Ground-state bootstrap of a Kerr oscillator with one-, two- and four-photon driving

A bosonic mode a has, with no cut-off on the number of quanta,
  H = 0.25a†³a³ + 0.5a†²a² − a†a − 3(a† + a) − 3(a†² + a²) + 0.1(a†⁴ + a⁴).
Bound its lowest eigenvalue E₀ on both sides.

Bounds, including derived ones, are rounded outwards (lower ones down, upper ones up). Widths and growth factors come from the printed numbers, and keep two significant digits.

Means are taken in a ground state, averaged over complex conjugation, so they are real. The equation of motion is
  [a, H] = 0.75a†²a³ + 0.4a†³ + a†a² − 6a† − a − 3
For y(m, n) = ⟨a†ᵐaⁿ⟩, stationarity is the recursion
  0.75(m − n) y(m + 2, n + 2) − 0.4n y(m + 3, n − 1) + 0.25(m − n)(3m + 3n + 1) y(m + 1, n + 1) + 0.4m y(m − 1, n + 3) − 0.6n(n − 1) y(m + 2, n − 2) + 6n y(m + 1, n − 1) + 0.25(m − n)(m² + mn + n² − m − n − 4) y(m, n) − 6m y(m − 1, n + 1) + 0.6m(m − 1) y(m − 2, n + 2) + 3n y(m, n − 1) − 3m y(m − 1, n) − 0.4n(n − 2)(n − 1) y(m + 1, n − 3) + 3n(n − 1) y(m, n − 2) − 3m(m − 1) y(m − 2, n) + 0.4m(m − 2)(m − 1) y(m − 3, n + 1) − 0.1n(n − 3)(n − 2)(n − 1) y(m, n − 4) + 0.1m(m − 3)(m − 2)(m − 1) y(m − 4, n) = 0
Some of its first cases, as ⟨[O, H]⟩ = 0, are
  O = a: 0.75⟨a†²a³⟩ + 0.4⟨a³⟩ + ⟨a†a²⟩ − 7⟨a⟩ − 3 = 0
  O = a²: 1.5⟨a†²a⁴⟩ + 4.3⟨a†a³⟩ + 0.2⟨a²⟩ − 12⟨a†a⟩ − 6⟨a⟩ − 6 = 0
  O = a†a²: 0.75⟨a†³a⁴⟩ − 0.4⟨a⁵⟩ + 0.8⟨a†a⁴⟩ + 2.5⟨a†²a³⟩ + 7.2⟨a³⟩ − 12⟨a†a²⟩ + 3⟨a²⟩ − 6⟨a†a⟩ − 6⟨a⟩ = 0
  O = a³: 2.25⟨a†²a⁵⟩ + 7.5⟨a†a⁴⟩ + 1.2⟨a†²a³⟩ + 1.5⟨a³⟩ − 14.4⟨a†a²⟩ − 9⟨a²⟩ − 15.6⟨a⟩ = 0
No operator lowers the ground energy, so ⟨O†[H, O]⟩ ≥ 0:
  O = a: −0.75⟨a†³a³⟩ − 0.4⟨a⁴⟩ − ⟨a†²a²⟩ + 6⟨a²⟩ + ⟨a†a⟩ + 3⟨a⟩ ≥ 0
  O = a†: 0.75⟨a†³a³⟩ + 0.4⟨a⁴⟩ + 3.25⟨a†²a²⟩ − 6⟨a²⟩ + ⟨a†a⟩ − 3⟨a⟩ − 1 ≥ 0
  O = a†a: −1.6⟨a⁴⟩ + 12⟨a²⟩ + 3⟨a⟩ ≥ 0
  O = a²: −1.5⟨a†⁴a⁴⟩ − 0.8⟨a†a⁵⟩ − 3.5⟨a†³a³⟩ − 1.2⟨a⁴⟩ + 12⟨a†a³⟩ + ⟨a†²a²⟩ + 6⟨a†a²⟩ + 6⟨a²⟩ ≥ 0
  O = a†²: 1.5⟨a†⁴a⁴⟩ + 0.8⟨a†a⁵⟩ + 15.5⟨a†³a³⟩ + 2.8⟨a⁴⟩ − 12⟨a†a³⟩ + 38⟨a†²a²⟩ − 6⟨a†a²⟩ − 30⟨a²⟩ + 17⟨a†a⟩ − 12⟨a⟩ − 2 ≥ 0

For a short certificate, H equals −20.25 + v†Gv, where the positive pivots of G's Gaussian elimination show that it is a sum of squares:
  v = (a†a², a², a†a, a†², a, a†, 1), G = [0.25, 0.3835, −0.3835, 0, −1.066, 0.1756, 0.4742; 0.3835, 1.0506, −0.25273, 0.1, −1.524, −0.0307, −1.476; −0.3835, −0.25273, 1.309, 0.07713, 2.3803, −0.8762, −4.282; 0, 0.1, 0.07713, 0.0224, 0.0307, −0.0708, −0.4945; −1.066, −1.524, 2.3803, 0.0307, 5.5201, −1.35936, −5.323; 0.1756, −0.0307, −0.8762, −0.0708, −1.35936, 0.6453, 3.3408; 0.4742, −1.476, −4.282, −0.4945, −5.323, 3.3408, 19.5599], pivots ≈ 0.25, 0.46, 0.48, 7.3×10⁻⁴, 0.023, 0.0027, 0.030
So E₀ ≥ −20.25.

By themselves, squares O†O with O above degree 3 add nothing, since their leading terms can't cancel. They count in the rows that impose both ⟨O†O⟩ ≥ 0 and ⟨O†[H, O]⟩ ≥ 0. The table has the least and greatest ⟨H⟩ that the constraints allow, for all O up to a degree, from exactly checked semidefinite duals. The width between them is relative to 1.34, the best upper bound's gain over the best coherent state, whose energy is about −18.751.

constraints | free moments | lower | upper | width | seconds
squares only | 15 | −20.09393 | none | — | 0.02
both, degree 3 | 19 | −20.09393 | −1.04 | 14 | 0.07
both, degree 4 | 24 | −20.09370275 | −11.16 | 6.7 | 0.09
both, degree 5 | 29 | −20.09370265 | −20.0920 | 0.0013 | 0.2
both, degree 6 | 34 | −20.09370265 | −20.09370264 | 7.5×10⁻⁹ | 0.6

A trial state with 70 oscillator states gives E₀ ≤ −20.09370264. With constraints left out at degree 5, and a looser tolerance that alone can cost up to 2×10⁻⁸, each bound's distance from the opposite end of the best interval, [−20.09370265, −20.09370264], grows by the factor in brackets:

restriction | lower | upper
O above degree 3 only annihilates | −20.093756 (×5300) | −6.47 (×8000)
O above degree 3 has at most one creation operator | −20.09370321 (×57) | −16.73 (×2000)
⟨O†[H, O]⟩ ≥ 0 only to degree 4, stationarity kept | −20.09370265 (×1.0) | −20.023 (×42)
⟨O†O⟩ only to degree 4 | −20.09370266 (×2.0) | −19.96 (×79)

With ⟨H⟩ at most the trial state's energy, the constraints bound other means, beside uncertified values.

mean of | certified at degree 5 | an optimum with squares only
a†a | [3.02610, 3.02611] | 3.03
a†²a² | [7.91446, 7.91447] | 7.92
a† + a | [3.43467, 3.43468] | 3.43
a†² + a² | [5.33509, 5.33510] | 5.34

The best coherent state, rounded to a = 1.6, gives E₀ ≤ −18.738. The ratio ⟨a†²a²⟩/⟨a†a⟩² is in [0.8642, 0.8643], so the number distribution is narrower than Poisson's. The variance of a + a† is in [0.5902, 0.5904], below the vacuum's 1.